Weighted Anderson clusters for a spin-½ Heisenberg strip with three sites and one pentagon per cell

Each cell n ∈ ℤ has spins aₙ, bₙ and cₙ of length ½ (ħ = 1), and

H = Σₙ [1.5 (aₙ·bₙ + bₙ·bₙ₊₁) + aₙ·cₙ + cₙ·aₙ₊₁].

Bound the ground-state energy per cell, e, by sharing each coupling among its copies in a finite cluster, equally and then optimally.

Gaps come from the printed, rounded bounds.

If the translates of K add up to H, then e is at least K's lowest level. All bounds are verified and rounded outwards. On the consecutive sites a₁, b₁, c₁, a₂, b₂ (written a₁…b₂), equal shares give

K = (3/4) (a₁·b₁ + a₂·b₂) + a₁·c₁ + c₁·a₂ + (3/2) b₁·b₂.

The sectors of K begin at −(7 + √109)/8 ≈ −2.18004 for total spin ½ (5 multiplets), −0.75 for 3/2 (4) and 1.25 for 5/2 (1). So e ≥ −2.181.

On b₁…b₃, equal shares give

K = (3/4) (a₂·b₂ + a₃·b₃ + b₁·b₂ + b₂·b₃) + a₂·c₂ + (1/2) (c₁·a₂ + c₂·a₃).

The sectors of K begin at −2.091 for total spin ½ (14 multiplets), −1.569 for 3/2 (14), −0.515 for 5/2 (6) and 1.25 for 7/2 (1). So e ≥ −2.091.

The lowest multiplet has ⟨a₂·b₂⟩ = −0.15 and ⟨a₃·b₃⟩ = −0.68; ⟨c₁·a₂⟩ = −0.28 and ⟨c₂·a₃⟩ = −0.09; ⟨b₁·b₂⟩ = −0.67 and ⟨b₂·b₃⟩ = −0.20. To first order, moving part of a positive coupling to a copy with a higher mean raises the level. Optimizing and rounding gives

K = a₂·b₂ + 0.5 a₃·b₃ + a₂·c₂ + 0.25 c₁·a₂ + 0.75 c₂·a₃ + 0.5 b₁·b₂ + b₂·b₃.

The sectors of K begin at −1.920 for total spin ½, −1.774 for 3/2, −0.688 for 5/2 and 1.25 for 7/2. So e ≥ −1.920. This cluster's −1.907 in the table below uses the shares before rounding.

Matrix-product states of bond dimension χ give e ≤ −1.434 (χ = 2), −1.636 (χ = 4), −1.666 (χ = 8), −1.680 (χ = 16), −1.683 (χ = 32) and −1.684 (χ = 48). For 12 of the 27 clusters tried, picked by their results, the table has the lower bound with equal shares, that level's total spin, and the bound with optimized shares. A gap is the distance to −1.684 as a fraction of |e| ≈ 1.684.

cluster | spins | states | equal shares | total spin | gap | optimized | gap | time
a₁…b₂ | 5 | 32 | −2.181 | ½ | 30% | −2.181 | 30% | 0.01 s
a₁…c₂ | 6 | 64 | −2.182 | 0 | 30% | −2.181 | 30% | 0.01 s
b₁…b₃ | 7 | 128 | −2.091 | ½ | 24% | −1.907 | 13% | 0.02 s
b₁…c₃ | 8 | 256 | −1.949 | 1 | 16% | −1.854 | 10% | 0.07 s
a₁…c₃ | 9 | 512 | −1.968 | ½ | 17% | −1.845 | 9.6% | 0.1 s
b₁…b₄ | 10 | 1024 | −1.915 | 0 | 14% | −1.818 | 8.0% | 0.2 s
a₁…b₄ | 11 | 2048 | −1.845 | ½ | 9.6% | −1.777 | 5.5% | 0.2 s
b₁…c₄ | 11 | 2048 | −1.906 | ½ | 13% | −1.799 | 6.8% | 0.2 s
c₁…a₅ | 11 | 2048 | −1.948 | ½ | 16% | −1.824 | 8.3% | 0.2 s
a₁…c₄ | 12 | 4096 | −1.851 | 1 | 9.9% | −1.776 | 5.5% | 0.3 s
b₁…b₅ | 13 | 8192 | −1.890 | ½ | 12% | −1.762 | 4.6% | 1 s
b₁…c₅ | 14 | 16384 | −1.844 | 1 | 9.5% | −1.753 | 4.1% | 3 s

So −1.753 ≤ e ≤ −1.684. The lower bound comes from the row b₁…c₅, whose shares are listed below. Optimized, b₁…b₄ already beats the −1.844 of 14 spins with equal shares. The cluster c₁…a₅, which cuts a₁·c₁, b₁·b₂ on the left and a₅·b₅, a₅·c₅, b₄·b₅ on the right, leaves an optimized gap of 0.140, which is 1.5 times the 0.093 of a₁…b₄, which cuts c₀·a₁, b₀·b₁ on the left and a₄·c₄, b₄·b₅ on the right. On a₁…b₄ optimizing gains 0.068. With the rest kept equal, reweighting aₙ·bₙ and bₙ·bₙ₊₁ alone recovers 64% of the unrounded gain; aₙ·cₙ and cₙ·aₙ₊₁ alone, 6% (separate gains need not add up).

On b₁…c₅, the rounded shares below, listed from left to right, prove e ≥ −1.753. At the optimum, some state of the lowest level gives all copies of a term one mean. The means are uncertified.

term | copies' means at equal shares | new shares | common mean at the optimum | trial state
aₙ·bₙ | −0.23, −0.34, −0.11, −0.36 | 0.25, 0.57, 0.51, 0.17 | −0.219 | −0.209
aₙ·cₙ | −0.28, −0.29, −0.49, −0.51 | 0.22, 0.4, 0.29, 0.09 | −0.392 | −0.394
cₙ·aₙ₊₁ | −0.59, −0.41, −0.44, −0.22 | 0.06, 0.34, 0.37, 0.23 | −0.411 | −0.394
bₙ·bₙ₊₁ | −0.62, −0.23, −0.40, −0.47 | 0.14, 0.48, 0.58, 0.3 | −0.414 | −0.389

Periodic rings have the uncertified energies per cell −1.5889 for 3 cells (above [−1.753, −1.684]), −1.7490 for 4 (inside) and −1.6682 for 5 (above).

With coupling J on aₙ·bₙ and bₙ·bₙ₊₁, the cluster b₁…b₃ has these rounded best shares. The upper bounds use χ ≤ 16.

J | equal-share bound | shares of aₙ·bₙ | cₙ·aₙ₊₁ | bₙ·bₙ₊₁ | e ≥ | e ≤
0.375 | −1.212 | 0.26, 0.115 | 0.58, 0.42 | 0.18, 0.195 | −1.202 | −1.061
0.75 | −1.478 | 0.5, 0.25 | 0.5, 0.5 | 0.3, 0.45 | −1.425 | −1.255
2.25 | −2.741 | 1.5, 0.75 | 0, 1 | 0.8, 1.45 | −2.455 | −2.152
3 | −3.406 | 2, 1 | 0, 1 | 1, 2 | −3 | −2.701